A two-dimensional exciton in a trap: a lower bound from the local energy, built term by term

Particles 1 and 2 move in the xy plane with masses 1 and 4 and charges −1 and 1, around a fixed centre. The distances of 1 and 2 from the centre are a and b, and from each other u. Throughout, ∇² stands for Σ∇ᵢ²/mᵢ and ∇f·∇g for Σ∇ᵢf·∇ᵢg/mᵢ, summed over the moving particles. Harmonic traps of frequencies 2 and 0.5 pull 1 and 2 towards the centre. E is the ground-state energy. In units with ħ = 1, in which the Coulomb energy of unit charges at unit distance is 1,
  H = −∇²/2 + V, with V = −1/u + 2a² + b²/2.
A large variational calculation gives E ≈ −0.14455 (computed). The task is to prove a lower bound without a basis set.

The configurations are |a − b| ≤ u ≤ a + b. The cosines of the triangle's angles at 1, 2 and the centre are c₁ = (a² + u² − b²)/(2au), c₂ = (b² + u² − a²)/(2bu) and c = (a² + b² − u²)/(2ab). The lowest state is unique and has no nodes, so it is a function of a, b and u. With Δ = ∇²,
  |∇a|² = 1, |∇b|² = 1/4, |∇u|² = 5/4, ∇a·∇b = 0, ∇a·∇u = c₁, ∇b·∇u = c₂/4, Δa = 1/a, Δb = 1/(4b), Δu = 5/(4u).

The local energy of φ = exp(−S) is
  W = Hφ/φ = V + ΔS/2 − |∇S|²/2.
For any state ψ of this form, integration by parts gives ⟨ψ|H − W|ψ⟩ = ∫|∇ψ − ψ∇φ/φ|²/2 ≥ 0, so E ≥ inf W (Barta's inequality). Here S must be finite inside the region. It may have cusps, but no kink across a surface, which would add a delta function to W. W is concave in the coefficients of S, so optimizing them is a convex problem with one constraint for each configuration, and only a few constraints are active. Adding a multiple of f to S changes W at the rate Δf/2 − ∇S·∇f. It can raise the best bound by at most its coefficient times the sum of these rates, weighted by the active constraints' Lagrange multipliers. Limits are for ε → 0⁺. Where W diverges, the constraint is that its leading coefficient is not negative, and the rates are those of that coefficient. The rates use the printed coefficients. Multipliers and optimized values are only computed. The multipliers add up to 1, apart from those where W diverges, and negligible ones are left out. “Proved” means that W ≥ the bound, with its denominators cleared, was verified rigorously for all configurations by Bernstein subdivision. Proved bounds are rounded down, and the gaps and their percentages come from the bounds and E as printed.

Start with S = αu + βa² + γb², for which
  W = (5α − 8)/(8u) − 5α²/8 + 2β + γ/2 + 2(1 − β²)a² − 2αβac₁ + (1 − γ²)b²/2 − αγbc₂/2.
With γ = 0.5, β = 0.5 and α = 1.6, E ≥ −0.89 is proved, which leaves a gap of 0.75 to the computed E.
At the optimum, the active constraints are:
  (1) a = 0.49, b = 0.49, u = 0.98 (in line on opposite sides of the centre): multiplier 1
  (2) a = ε, b = 2ε, u = ε (both at the centre, in line on the same side of the centre): εW → 5α/8 − 1, multiplier 3.1

Each new term comes from a scan of simple ones, with constants sized from the variational wave function. Every candidate in turn is added, with all the coefficients roughly optimized, and one is picked by how much of the gap it closes, with a penalty for a long Δf. The other candidates shown are sampled afterwards, favouring those that gain, but leaving out any that beat it or nearly tie. Pairs of the candidates shown are tried too, though some may be skipped. A pair is kept only if it looks clearly better than those tried that include the term picked and have no tiny coefficient. The search also tries dropping a term that it added earlier, or changing any constant in it. These tries are reported only when they are adopted.

Round 1. About 200 candidates are tried for a term δf, including these:
  f = (u − a)²/(1 + b), Δf = −2(u − a)/(a(1 + b)) + 5(u − a)/(2u(1 + b)) + (9 − 8c₁)/(2(1 + b)) − (u − a)²/(4b(1 + b)²) − c₂(u − a)/(1 + b)² + (u − a)²/(2(1 + b)³). It makes εW → −δ/3 at a = ε, b = 0.5 + ε, u = 0.5, so δ ≤ 0.
  f = (b − u)³/(0.2 + a)², Δf = 3(b − u)²/(4b(0.2 + a)²) − 15(b − u)²/(4u(0.2 + a)²) + 3(3 − c₂)(b − u)/(0.2 + a)² − 2(b − u)³/(a(0.2 + a)³) + 12c₁(b − u)²/(0.2 + a)³ + 6(b − u)³/(0.2 + a)⁴. It makes εW → 75δ/392 at a = 0.5 + ε, b = ε, u = 0.5, so δ ≥ 0.
  f = a²/(3 + b + u)², Δf = 4/(3 + b + u)² − a²/(2b(3 + b + u)³) − 5a²/(2u(3 + b + u)³) − 8ac₁/(3 + b + u)³ + 3a²(3 + c₂)/(3 + b + u)⁴. It makes εW → −δ/686 at a = 0.5 + ε, b = ε, u = 0.5, so δ ≤ 0.
  f = (u − a)²/(3 + a + u)², Δf = −2(u − a)/(a(3 + a + u)²) + 5(u − a)/(2u(3 + a + u)²) + (9 − 8c₁)/(2(3 + a + u)²) − 2(u − a)²/(a(3 + a + u)³) − 5(u − a)²/(2u(3 + a + u)³) − 2(u − a)/(3 + a + u)³ + 3(9 + 8c₁)(u − a)²/(2(3 + a + u)⁴). It makes εW → −16δ/343 at a = ε, b = 0.5 + ε, u = 0.5, so δ ≤ 0.
  f = u², Δf = 5.
With all the coefficients optimized again:
  f | rates at (1), (2) | weighted sum | best δ | bound
  (u − a)²/(1 + b) | −0.49, 0 | −0.49 | −0.14 | −0.82
  (b − u)³/(0.2 + a)² | 1.6, 0 | 1.6 | no gain (meaning under about 1% of what is left to gain)
  a²/(3 + b + u)² | −0.0087, 0 | −0.0087 | −3.3 | −0.86
  (u − a)²/(3 + a + u)² | −0.013, 0 | −0.013 | −0.97 | −0.87
  u² | −2.6, 0 | −2.6 | −0.16 | −0.51
Keep u², so that S = αu + βa² + γb² + δu².
With δ = −0.16, γ = 1.07, β = 0.647 and α = 1.6, E ≥ −0.51 is proved, which leaves a gap of 0.37.
At the optimum, the active constraints are:
  (1) a = 0.476, b = 0.011, u = 0.487 (in line on opposite sides of the centre): multiplier 0.977
  (2) a = 0.5, b = 0.2, u = 0.3 (in line on the same side of the centre): multiplier 0.02
  (3) a = 1.5, b = 13.5, u = 12 (in line on the same side of the centre): multiplier 0.003
  (4) a = ε, b = 2ε, u = ε (both at the centre, in line on the same side of the centre): εW → 5α/8 − 1, multiplier 1.8

Round 2. About 200 candidates are tried for a term ηf, including these:
  f = a²/(2 + a + b + u), Δf = 4/(2 + a + b + u) − a²/(4b(2 + a + b + u)²) − 5a²/(4u(2 + a + b + u)²) − a(5 + 4c₁)/(2 + a + b + u)² + a²(5 + 4c₁ + c₂)/(2 + a + b + u)³. It makes εW → −η/288 at a = 0.5 + ε, b = ε, u = 0.5, so η ≤ 0.
  f = (b − u)²/(0.3 + b + u), Δf = (b − u)/(2b(0.3 + b + u)) − 5(b − u)/(2u(0.3 + b + u)) + (3 − c₂)/(0.3 + b + u) − (b − u)²/(4b(0.3 + b + u)²) − 5(b − u)²/(4u(0.3 + b + u)²) + 4(b − u)/(0.3 + b + u)² + (3 + c₂)(b − u)²/(0.3 + b + u)³. It makes εW → −105η/512 at a = 0.5 + ε, b = ε, u = 0.5, so η ≤ 0.
  f = a²/(1 + b + u), Δf = 4/(1 + b + u) − a²/(4b(1 + b + u)²) − 5a²/(4u(1 + b + u)²) − 4ac₁/(1 + b + u)² + a²(3 + c₂)/(1 + b + u)³. It makes εW → −η/72 at a = 0.5 + ε, b = ε, u = 0.5, so η ≤ 0.
  f = ln(0.2 + a² + u²), Δf = 5(9 + 5a² + 20b²)/(1 + 5a² + 5u²)².
  f = u²/(0.3 + a + b)², Δf = 5/(0.3 + a + b)² − 2u²/(a(0.3 + a + b)³) − u²/(2b(0.3 + a + b)³) − 2u(4c₁ + c₂)/(0.3 + a + b)³ + 15u²/(2(0.3 + a + b)⁴). It makes εW → −125η/1024 at a = 0.5 + ε, b = ε, u = 0.5, so η ≤ 0.
The rates are left out, because not all their weighted sums are reliable.
With all the coefficients optimized again:
  f | best η | bound
  a²/(2 + a + b + u) | −0.68 | −0.46
  (b − u)²/(0.3 + b + u) | no gain
  a²/(1 + b + u) | −0.31 | −0.47
  ln(0.2 + a² + u²) | −0.024 | −0.47
  u²/(0.3 + a + b)² | no gain
Keep a²/(2 + a + b + u), so that S = αu + βa² + γb² + δu² + ηa²/(2 + a + b + u).
With η = −0.7, δ = −0.17, γ = 1, β = 0.86 and α = 1.602, E ≥ −0.46 is proved, which leaves a gap of 0.32.
At the optimum, the active constraints are:
  (1) a = 0.455, b = 0.174, u = 0.629 (in line on opposite sides of the centre): multiplier 0.83
  (2) a = 0.02, b = 0.02, u = 0.04 (in line on opposite sides of the centre): multiplier 0.09
  (3) a = 0.74, b = 0.43, u = 0.31 (in line on the same side of the centre): multiplier 0.08
  (4) a = 0.4/ε, b = 1.4/ε, u = 1/ε (both far away, in line on the same side of the centre): ε²W → −0.32β² + 1.6βδ − 0.98γ² − 1.4γδ − 2.5δ² + 1.3, multiplier 0.22

Round 3. About 190 candidates are tried for a term ζf, including these:
  f = bu, Δf = 5b/(4u) + u/(4b) + c₂/2.
  f = bu/(5 + a + b + u), Δf = 5b/(4u(5 + a + b + u)) + u/(4b(5 + a + b + u)) + c₂/(2(5 + a + b + u)) − bu/(a(5 + a + b + u)²) − b(15 + 8c₁ + 2c₂)/(4(5 + a + b + u)²) − u(3 + 2c₂)/(4(5 + a + b + u)²) + bu(5 + 4c₁ + c₂)/(5 + a + b + u)³. It makes εW → −ζ/288 at a = ε, b = 0.5 + ε, u = 0.5, so ζ ≤ 0.
  f = u²/(3 + a + b)², Δf = 5/(3 + a + b)² − 2u²/(a(3 + a + b)³) − u²/(2b(3 + a + b)³) − 2u(4c₁ + c₂)/(3 + a + b)³ + 15u²/(2(3 + a + b)⁴). It makes εW → −2ζ/343 at a = ε, b = 0.5 + ε, u = 0.5, so ζ ≤ 0.
  f = u²/(5 + a + b + u), Δf = 5/(5 + a + b + u) − u²/(a(5 + a + b + u)²) − u²/(4b(5 + a + b + u)²) − u(25 + 16c₁ + 4c₂)/(4(5 + a + b + u)²) + u²(5 + 4c₁ + c₂)/(5 + a + b + u)³. It makes εW → −ζ/288 at a = ε, b = 0.5 + ε, u = 0.5, so ζ ≤ 0.
  f = ln(2 + a² + b²), Δf = 5/(2 + a² + b²) − 4a²/(2 + a² + b²)² − b²/(2 + a² + b²)².
  f = bu/(3 + b + u), Δf = 5b/(4u(3 + b + u)) + u/(4b(3 + b + u)) + c₂/(2(3 + b + u)) − b(15 + 2c₂)/(4(3 + b + u)²) − u(3 + 2c₂)/(4(3 + b + u)²) + bu(3 + c₂)/(3 + b + u)³.
With all the coefficients optimized again:
  f | rates at (1), (2), (3), (4) | weighted sum | best ζ | bound
  bu | 0.17, 0.76, −0.40, −0.037 | 0.17 | no gain
  bu/(5 + a + b + u) | 0.016, 0.14, −0.074, 0 | 0.020 | no gain
  u²/(3 + a + b)² | −0.090, 0.24, 0.040, 0 | −0.050 | −0.70 | −0.43
  u²/(5 + a + b + u) | −0.14, 0.45, 0.10, 0 | −0.068 | −0.52 | −0.43
  ln(2 + a² + b²) | 0.15, 1.2, −0.57, 0 | 0.19 | 0.40 | −0.40
  bu/(3 + b + u) | 0.018, 0.24, −0.13, 0 | 0.026 | no gain
Keep ln(2 + a² + b²), so that S = αu + βa² + γb² + δu² + ηa²/(2 + a + b + u) + ζ ln(2 + a² + b²).
With ζ = 0.4, η = −1, δ = −0.2, γ = 1.02, β = 0.79 and α = 1.61, E ≥ −0.41 is proved, which leaves a gap of 0.27.
At the optimum, the active constraints are:
  (1) a = 0.75, b = 0.44, u = 0.31 (in line on the same side of the centre): multiplier 0.46
  (2) a = 0.23, b = 0.9, u = 1.13 (in line on opposite sides of the centre): multiplier 0.32
  (3) a = ε, b = 0.104 + ε, u = 0.104 (particle 1 at the centre, in line on the same side of the centre): multiplier 0.22
  (4) a = 0.3/ε, b = 1.3/ε, u = 1/ε (both far away, in line on the same side of the centre): ε²W → −0.18β² + 1.2βδ − 0.845γ² − 1.3γδ − 2.5δ² + 1.025, multiplier 0.035
Constraint (3) lies on a = ε, b = ε + ℓ, u = ℓ for some ℓ, where
  W → (5α − 8)/(8ℓ) + 2β + γ/2 + 5δ/2 + ℓ²/2 + 2η/(2 + 2ℓ) + 5ζ/(2(2 + ℓ²)) − ζℓ²/(2(2 + ℓ²)²) − (α + 2γℓ + 2δℓ + 2ζℓ/(2 + ℓ²))²/8 − (α + 2δℓ)²/2.

Round 4. About 190 candidates are tried for a term κf, including these:
  f = bu/(3 + b + u).
  f = 1/(2 + a + b + u), Δf = −1/(a(2 + a + b + u)²) − 1/(4b(2 + a + b + u)²) − 5/(4u(2 + a + b + u)²) + (5 + 4c₁ + c₂)/(2 + a + b + u)³. It makes εW → −κ/18 at a = ε, b = 0.5 + ε, u = 0.5, so κ ≤ 0.
  f = ln(0.2 + b² + u²), Δf = 5(6 + 5a² + 20b²)/(1 + 5b² + 5u²)².
  f = (a − b)²/(2 + u)², Δf = 2(a − b)/(a(2 + u)²) − (a − b)/(2b(2 + u)²) + 5/(2(2 + u)²) − 5(a − b)²/(2u(2 + u)³) + 2(a − b)(c₂ − 4c₁)/(2 + u)³ + 15(a − b)²/(2(2 + u)⁴). It makes εW → −2κ/25 at a = ε, b = 0.5 + ε, u = 0.5, so κ ≤ 0.
  f = 1/(0.5 + a + b + u), Δf = −1/(a(0.5 + a + b + u)²) − 1/(4b(0.5 + a + b + u)²) − 5/(4u(0.5 + a + b + u)²) + (5 + 4c₁ + c₂)/(0.5 + a + b + u)³. It makes εW → −2κ/9 at a = ε, b = 0.5 + ε, u = 0.5, so κ ≤ 0.
  f = a²/(3 + b + u)².
  f = abu/(5 + a + b + u)². It makes εW → κ/288 at a = ε, b = 0.5 + ε, u = 0.5, so κ ≥ 0.
With all the coefficients optimized again:
  f | rates at (1), (2), (3), (4) | weighted sum | best κ | bound
  bu/(3 + b + u) | −0.14, −0.38, 0.21, 0 | −0.14 | no gain
  1/(2 + a + b + u) | 0.27, 0.16, −∞, 0 | −∞ | −0.89 | −0.306
  ln(0.2 + b² + u²) | 2.1, −2.5, 10, 0 | 2.4 | 0.012 | −0.380
  (a − b)²/(2 + u)² | −0.13, 0.075, −∞, 0 | −∞ | −0.038 | −0.395
  1/(0.5 + a + b + u) | 1.0, 0.46, −∞, 0 | −∞ | −0.030 | −0.374
  a²/(3 + b + u)² | −0.17, 0.047, 0.19, 0 | −0.021 | −3.5 | −0.339
  abu/(5 + a + b + u)² | −0.0075, 0.011, +∞, 0 | +∞ | 2.4 | −0.393
Keep 1/(2 + a + b + u), so that S = αu + βa² + γb² + δu² + ηa²/(2 + a + b + u) + ζ ln(2 + a² + b²) + κ/(2 + a + b + u).
With κ = −0.9, ζ = 1.7, η = −3.2, δ = −0.24, γ = 0.74, β = 0.855 and α = 1.426, E ≥ −0.31 is proved, which leaves a gap of 0.17.
At the optimum, the active constraints are:
  (1) a = 0.87, b = 0.54, u = 0.33 (in line on the same side of the centre): multiplier 0.24
  (2) a = 0.16, b = 0.15, u = 0.31 (in line on opposite sides of the centre): multiplier 0.24
  (3) a = 0.17, b = 0.91, u = 1.04 (137° apart as seen from the centre): multiplier 0.24
  (4) a = 0.78, b = 0.43, u = 0.71 (64° apart as seen from the centre): multiplier 0.18
  (5) a = 0.263, b = 0.288, u = 0.055 (10° apart as seen from the centre): multiplier 0.1

Round 5. About 190 candidates are tried for a term νf, including these:
  f = u(a − b)/(3 + a + b).
  f = ab, Δf = a/(4b) + b/a.
  f = 1/(1 + a + u), Δf = −1/(a(1 + a + u)²) − 5/(4u(1 + a + u)²) + (9 + 8c₁)/(2(1 + a + u)³).
  f = ln(0.5 + (b − u)²), Δf = (b − u)/(2b(0.5 + (b − u)²)) − 5(b − u)/(2u(0.5 + (b − u)²)) + (3 − c₂)/(0.5 + (b − u)²) + 2(b − u)²(c₂ − 3)/(0.5 + (b − u)²)².
  f = ln(3 + a² + b² + u²), Δf = 3(10 + a² + 4b²)/(3 + a² + b² + u²)².
With all the coefficients optimized again:
  f | rates at (1), (2), (3), (4), (5) | weighted sum | best ν | bound
  u(a − b)/(3 + a + b) | 0.037, 0.31, 1.1, −0.23, −0.18 | 0.29 | 0.18 | −0.277
  ab | −0.98, 0.26, 1.6, −0.76, 0.60 | 0.13 | no gain
  1/(1 + a + u) | 1.0, 0.78, 0.28, 0.80, −6.0 | 0.038 | no gain
  ln(0.5 + (b − u)²) | 3.8, 1.4, 1.4, 0.19, −6.2 | 1.0 | 0.020 | −0.297
  ln(3 + a² + b² + u²) | −0.534, 0.874, −0.449, −0.844, 1.45 | −0.033 | −0.14 | −0.303
Keep u(a − b)/(3 + a + b), so that S = αu + βa² + γb² + δu² + ηa²/(2 + a + b + u) + ζ ln(2 + a² + b²) + κ/(2 + a + b + u) + νu(a − b)/(3 + a + b).
With ν = 0.18, κ = −0.6, ζ = 1.1, η = −2.2, δ = −0.244, γ = 0.98, β = 0.818 and α = 1.485, E ≥ −0.282 is proved, which leaves a gap of 0.14.

So far, S = 1.485u + 0.818a² + 0.98b² − 0.244u² − 2.2a²/(2 + a + b + u) + 1.1 ln(2 + a² + b²) − 0.6/(2 + a + b + u) + 0.18u(a − b)/(3 + a + b)
gives E ≥ −0.282. The gap is 18% of the first one. Optimized, all the terms give −0.277, and leaving out one that was added earlier would give:
  without u²: −0.78
  without a²/(2 + a + b + u): −0.51
  without ln(2 + a² + b²): −0.45
  without 1/(2 + a + b + u): −0.40

The search went further. Those steps are left out, as each gained little or was not proved, but they did lead to a better bound. The best one proved is E ≥ −0.264, which leaves a gap of 0.12, and comes from
  S = 1.45u + 0.893a² + 0.94b² − 0.233u² − 2.6a²/(2 + a + b + u) + 1.15 ln(2 + a² + b²) − 0.8/(2 + a + b + u) + 0.1u(a − b)/(3 + a + b) + 0.024(a − b)²/(0.3 + a + b)³.